Delsarte–Yudin and Cohn–Woo three-point bounds for 17 particles on the sphere S¹¹ with the Gaussian core exp(−2r²)

N = 17 classical particles lie on the unit sphere in ℝ¹², and r is the chord between two. The energy E sums exp(−2r²) over all 136 pairs, and E₀ is its minimum.

Bounds are rounded outwards (lower ones down, upper ones up). The percentages that pairs and triples leave or close come from the printed bounds.

With t = x·y = 1 − r²/2, a pair has f(t) = exp(4t − 4). The zonal polynomials of S¹¹ are P₁ = t, P₂ = (12t² − 1)/11, P₃ = (14t³ − 3t)/11, P₄ = (224t⁴ − 84t² + 3)/143, … By the addition theorem, each structure factor S_k = 1 + (2/17) Σ_pairs P_k(t) is a sum of squares. For h = Σ c_k P_k,
E = 144.5 c₀ − 8.5 h(1) + Σ_pairs (f − h) + 8.5 Σ_(k≥1) c_k S_k,
so E₀ ≥ 144.5 c₀ − 8.5 h(1) if h ≤ f and c₁, c₂, … ≥ 0.

Where should h touch f? The uniform moments are ⟨t^j⟩ = 0, 1/12, 0, … If S₁ to S_m vanished, a particle's 16 partners would have Σ t^j = 17⟨t^j⟩ − 1 = −1, 5/12, −1, … up to j = m. Rule m, the Gauss or Radau quadrature for these sums, puts w partners at each root t of a polynomial. As f's derivatives are nonnegative, its Hermite interpolant there is an h ≤ f. Each has c_k ≥ 0, and proves E₀ ≥ 8.5 Σ w f. The last column is the rule's own 1 + Σ w P_(m+1)(t), which no real configuration can make negative. All entries are calculated from the unrounded t and w.
m | polynomial | t (w) | f(t) | lower bound | S_(m+1)
1 | 16t + 1 | −1/16 (16) | 0.01426 | 1.939 | −0.39
2 | (t + 1)(180t + 7) | −1 (0.39), −0.039 (15.61) | 0.0003355, 0.01568 | 2.0808 | 0.77
At m = 3, 48t² + 132t + 7 has a root outside (−1, 1). Rule 2 has S₄ = 1.7, S₅ = 0.54, S₆ = 1.3, S₇ = 0.64, S₈ = 1.4, and nothing negative up to k = 14, so by duality those degrees add nothing.

For an explicit h of degree 2, round the nodes to −1, −0.05, −0.05 (doubled where h is tangent). Calculated unrounded and shown to 6 decimals, f's divided differences are
order 0: 0.000335, 0.014996, 0.014996
order 1: 0.015432, 0.059982
order 2: 0.046895
h = 0.000335 + 0.015432(t + 1) + 0.046895(t + 1)(t + 0.05)
= 0.018112 + 0.064672t + 0.046895t²
= 0.02202 + 0.064672 P₁ + 0.042987 P₂.
Here f − h = (t + 1)(t + 0.05)² f⁽³⁾(ξ)/6 ≥ 0, h(1) = 0.129679 and E₀ ≥ 2.079.

Could real particles follow rule 2? Call its shells A, B. The polynomials ℓ_a = Σ ℓ_ak P_k that are 1 on shell a and 0 on the others are −0.0405 − 1.0405 P₁, 1.0405 + 1.0405 P₁. Sums of their products would be uniform averages, so a pair in shell c, at t, would carry 17 Σ ℓ_ak ℓ_bk P_k(t)/n_k − ℓ_a(1)δ_bc − ℓ_b(1)δ_ac triangles with the other sides a and b, where n_k = 1, 12 counts harmonics. The table uses the unrounded t and ℓ.
ab on c | Gram determinant | count
AA on A | −4 | 0.656
AB on A | −1.079 | −1.263
BB on A | −0.006 | 16.87
AA on B | −1.079 | −0.032
AB on B | −0.006 | 0.425
BB on B | 0.995 | 14.182
The count is negative for AB on A and AA on B. The count is positive, although a negative determinant forbids the triangle, for AA on A, BB on A and AB on B.

For three distinct particles x, y, z let u = x·y, v = x·z, p = y·z − uv and q = (1 − u²)(1 − v²). The zonal polynomials of the azimuths about x become Q₀ = 1, Q₁ = p, Q₂ = (11p² − q)/10, Q₃ = (13p³ − 3pq)/10, Q₄ = (65p⁴ − 26p²q + q²)/40, Q₅ = (17p⁵ − 10p³q + pq²)/8, … Averaged over triples, M_k[i, j] = 15⟨u^i v^j Q_k⟩ + ⟨u^(i+j) (1 − u²)^k⟩ is positive semidefinite, by the same addition theorem, and the Gram determinant requires q ≥ p². A semidefinite program adds this up to total degree D, and interval arithmetic verifies its bound.
D | moments | nearest shells t (w) with w > 0.06, uncertified | lower bound | seconds
4 | 10 | −1 (0.4), −0.18 (0.9), −0.03 (14.7) | 2.0957 | 0.08
6 | 22 | −0.92 (0.5), −0.06 (9.3), 0.001 (6.2) | 2.1122 | 0.3
8 | 40 | −0.88 (0.5), −0.35 (0.3), −0.03 (15.2) | 2.1325 | 0.2
10 | 66 | −0.89 (0.5), −0.05 (13.3), 0.05 (2.1) | 2.1361 | 0.9
12 | 101 | −0.92 (0.5), −0.06 (9.3), 0.01 (6), 0.08 (0.2) | 2.1367 | 1.1
14 | 146 | −0.92 (0.5), −0.06 (11), 0.03 (4.5) | no gain | 3.9

The best of 1000 numerical descents has, numerically, 2 kinds of site (9 + 8). Its pairs lie at t = −1 (×4), −1/8 (×36), 0 (×96), where f = 0.0003355, 0.01111, 0.01832. Its verified energy gives 2.1367 ≤ E₀ ≤ 2.1596. Pairs alone leave 3.6% of the upper bound. Triples close 18.9% of that at D = 4, 39.8% at D = 6, 65.6% at D = 8, 70.2% at D = 10, 70.9% at D = 12 and 70.9% at D = 14, leaving 1.1%.

At D = 8 the gain over pairs (uncertified) falls to 17% without M₁ and 18% without M₂. It stays above 95% without any one of q ≥ p², M₀, M₃ and M₄. At D = 14, S₁ to S₄ are 0.013, 0.050, 0.78, 1.6 in the relaxed optimum and 0, 0.13, 0.66, 1.8 in the trial. On the trial, the certificate's slack comes from M₂ (94%) and smaller terms (6%).